A wire network of eight cells at flux 3/8 per square

· · · 1 ·
2 2 3 4 ·
5 6 3 7 7
5 8 3 7 7

Equal digits mark the unit squares of one cell, and thin wires follow the cells' outlines. With f = 3/8 flux quanta per square, bound the lowest eigenvalue λ of (−i d/ds − a)², where a is the vector potential along a wire and junctions are Kirchhoff. In a superconductor, λ sets the Little–Parks shift of Tc.

Bounds are rounded outwards (lower ones down, upper ones up). Percentages come from the printed bounds.

From the picture's lower left corner, the junctions are at A(2, 3), B(3, 3), C(4, 3), D(0, 2), E(1, 2), F(2, 2), G(3, 2), H(4, 2), I(1, 1), J(2, 1), K(1, 0), L(2, 0), M(3, 0). A ring of length P whose flux is δ from an integer costs at least (2πδ/P)². Share out each wire's kinetic energy among rings:

cells enclosed | wires | P | flux | level | share | share×level ≥
1 | BC BC′ | 4 | 3/8 | 9π²/256 | 1/2 | 0.1734
4 | BC BG CH GH | 4 | 3/8 | 9π²/256 | 1/2 | 0.1734
7 | GH GM HM | 8 | 3/2 | π²/64 | 1/2 | 0.0771
2, 5 | AD AF DK EF EI IK | 10 | 3/2 | π²/100 | 1/2 | 0.0493
3, 8 | AB AF BG FJ GM IJ IK KL LM | 10 | 3/2 | π²/100 | 1/2 | 0.0493
5, 6, 8 | DE DK EF FJ JL KL | 8 | 3/2 | π²/64 | 1/2 | 0.0771
1, 2, 3, 4, 6, 7 | AB AD BC′ CH DE EI HM IJ JL LM | 18 | 9/2 | π²/324 | 1/2 | 0.0152

No wire's shares may exceed 1 in all, and each wire collects share×level from every ring through it. The phase θ is for later.

wire | cells beside it | ℓ | θ = 2πf∫x dy | share used | cost per probability
AB | 3 | 1 | 0 | 1 | 0.0493 + 0.0152 = 0.0645
AD | 2 | 3 | 0 | 1 | 0.0493 + 0.0152 = 0.0645
AF | 2, 3 | 1 | −3π/2 | 1 | 0.0493 + 0.0493 = 0.0986
BC | 1, 4 | 1 | 0 | 1 | 0.1734 + 0.1734 = 0.3468
BC′ | 1 | 3 | −3π/4 | 1 | 0.1734 + 0.0152 = 0.1886
BG | 3, 4 | 1 | −9π/4 | 1 | 0.1734 + 0.0493 = 0.2227
CH | 4 | 1 | −3π | 1 | 0.1734 + 0.0152 = 0.1886
DE | 2, 5 | 1 | 0 | 1 | 0.0771 + 0.0152 = 0.0923
DK | 5 | 3 | 0 | 1 | 0.0493 + 0.0771 = 0.1264
EF | 2, 6 | 1 | 0 | 1 | 0.0493 + 0.0771 = 0.1264
EI | 5, 6 | 1 | −3π/4 | 1 | 0.0493 + 0.0152 = 0.0645
FJ | 3, 6 | 1 | −3π/2 | 1 | 0.0493 + 0.0771 = 0.1264
GH | 4, 7 | 1 | 0 | 1 | 0.1734 + 0.0771 = 0.2505
GM | 3, 7 | 2 | −9π/2 | 1 | 0.0771 + 0.0493 = 0.1264
HM | 7 | 5 | −15π/2 | 1 | 0.0771 + 0.0152 = 0.0923
IJ | 6, 8 | 1 | 0 | 1 | 0.0493 + 0.0152 = 0.0645
IK | 5, 8 | 1 | −3π/4 | 1 | 0.0493 + 0.0493 = 0.0986
JL | 3, 8 | 1 | −3π/2 | 1 | 0.0771 + 0.0152 = 0.0923
KL | 8 | 1 | 0 | 1 | 0.0493 + 0.0771 = 0.1264
LM | 3 | 1 | 0 | 1 | 0.0493 + 0.0152 = 0.0645

The cheapest wire bounds the whole, so λ ≥ 0.0645, set by AB, AD, EI, IJ and LM. From above, London's trial state has constant modulus. If its phase winds (0, 1, 1, 0, 1, 0, 2, 0) times around the cells, its loop currents 2πj obey Kirchhoff's equations, with lengths as resistances and winding − flux as the source:

4j₁ − j₄ = −3/8
6j₂ − j₃ − j₅ − j₆ = 1 − 3/4
−j₂ + 8j₃ − j₄ − j₆ − 2j₇ − j₈ = 1 − 9/8
−j₁ − j₃ + 4j₄ − j₇ = −3/8
−j₂ + 6j₅ − j₆ − j₈ = 1 − 3/4
−j₂ − j₃ − j₅ + 4j₆ − j₈ = −3/8
−2j₃ − j₄ + 8j₇ = 2 − 3/2
−j₃ − j₅ − j₆ + 4j₈ = −3/8

Thus j ≈ (−0.12696, 0.00642, −0.06021, −0.13283, −0.00592, −0.14533, 0.03084, −0.14661), and Σj×(right side) ≈ 0.22997. Times 4π², over the total length 31, this gives λ ≤ 0.2929. The windings (0, 1, 1, 1, 1, 0, 1, 0) give the next-lowest value, 0.3048.

Solving on each wire gives an exact count. The levels below k² number Σ⌊kℓ/π⌋ plus the negative pivots of the Hermitian matrix with diagonal Σ cot kℓ and off-diagonals −Σexp(iθ)/sin kℓ.

Here every kℓ is below π, so only the pivots count.

k | pivots, A to M | count
0.4305 | 4.64, 5.58, 4.05, 2.46, 4.20, 3.33, 3.83, 1.31, 4.51, 3.74, 1.67, 3.26, 0.00033 | 0
0.4306 | 4.64, 5.58, 4.05, 2.46, 4.20, 3.32, 3.83, 1.30, 4.51, 3.74, 1.67, 3.26, −0.0031 | 1

The count gives 0.185330 ≤ λ ≤ 0.185417. The rings reach 35% of that upper bound, and London's exceeds it by 58%.

The three methods at this and other fields:

flux f | rings' bound, best shares | λ | London's bound | windings
1/16 | 0.0281 | 0.0633 to 0.0634 | 0.0686 | (0, 0, 0, 0, 0, 0, 0, 0)
1/8 | 0.0539 | 0.119 to 0.120 | 0.143 | (0, 0, 1, 0, 0, 0, 0, 0)
3/16 | 0.0540 | 0.113 to 0.114 | 0.166 | (0, 0, 1, 0, 1, 0, 1, 0)
1/4 | 0.0539 | 0.113 to 0.114 | 0.196 | (0, 0, 1, 0, 1, 0, 1, 0)
3/8 | 0.0686 | 0.185330 to 0.185417 | 0.293 | (0, 1, 1, 0, 1, 0, 2, 0)
1/2 | 0.0717 | 0.135 to 0.136 | 0.285 | (0, 1, 1, 1, 1, 1, 2, 0)